Inner projections for Hooke's atom

Two electrons in ℝ³ have H = ½(p₁² + p₂² + r₁² + r₂²) + V in oscillator units, with V = 5/r at distance r. In atomic units that is ω = 1/25. E is the third level with relative angular momentum 3 (a triplet) and an unexcited centre of mass.

Bounds are rounded outwards (lower ones down, upper ones up). Gaps come from the printed numbers.

Write the state as f(r) times the free r³ exp(−r²/4). On f, H = 6 + K + V, and means ⟨…⟩ have the weight r⁸ exp(−r²/2). Here Krᵏ = k rᵏ − k(k + 7) rᵏ⁻², so Kr = −8/r + r, Kr² = −18 + 2r² and Kr³ = −30r + 3r³. Its levels are 0, 2, 4, 6, 8, … ⟨Krᵏ⟩ = 0 and ⟨r⟩ = μ = (128/35)√(2/π) ≈ 2.917978 give ⟨r⁻¹⟩ = (1/8)μ, ⟨r²⟩ = 9, ⟨r³⟩ = 10μ, ⟨r⁴⟩ = 99, ⟨r⁵⟩ = 120μ, ⟨r⁶⟩ = 1287, ⟨r⁷⟩ = 1680μ, ⟨r⁸⟩ = 19305 and ⟨r⁹⟩ = 26880μ.

Schwarz's inequality gives V ≥ |g⟩⟨g|/⟨g²/V⟩ for any g. Choosing g = (K − ε)f makes this weaker repulsion solvable: it lifts as many of K's levels above ε as the quadratic form G = ⟨fg⟩ + ⟨g²/V⟩ has negative directions. Try f = 1 − (2/9)r² + (1/99)r⁴, with Kf = 4 − (8/9)r² + (4/99)r⁴ and 1/V = r/5:
⟨f²⟩ = ⟨1 − (4/9)r² + (62/891)r⁴ − (4/891)r⁶ + (1/9801)r⁸⟩ = 1 − 4 + 62/9 − 52/9 + 65/33 = 8/99
⟨rf²⟩ = ⟨r − (4/9)r³ + (62/891)r⁵ − (4/891)r⁷ + (1/9801)r⁹⟩ = μ − (40/9)μ + (2480/297)μ − (2240/297)μ + (8960/3267)μ = (347/3267)μ.
So G ≈ 0.061986(ε − 4)² − 0.080808(ε − 4), negative from 4.000 to 5.304. Hence E − 6 ≥ 5.303.

At ε = 5.525, one of three levels must be lifted:
f = 1 + 15.12r − 9.725r² + 1.46r³
g = −120.96/r + 169.525 − 112.218r + 34.280625r² − 3.6865r³
⟨fg⟩ ≈ −15.5062
⟨g²/V⟩ ≈ 15.5034.
G ≈ −0.0028 < 0, so E − 6 ≥ 5.525. Bazley's projection on 3, 4, 8, 16 and 32 of K's eigenfunctions gives 5.527, 5.572, 5.58398, 5.584799 and 5.5848584.

Building f from the first n of 1, r, r², …, with Rayleigh–Ritz in the same, encloses E − 6. Gaps are relative to V's shift of this level, about 1.58.
n | lower | upper | gap | time
6 | 5.584843 | 5.584868 | 0.0016% | 20 ms
8 | 5.58486276117 | 5.58486276129 | 7.6×10⁻⁹% | 30 ms
So 11.58486276117 ≤ E ≤ 11.58486276129.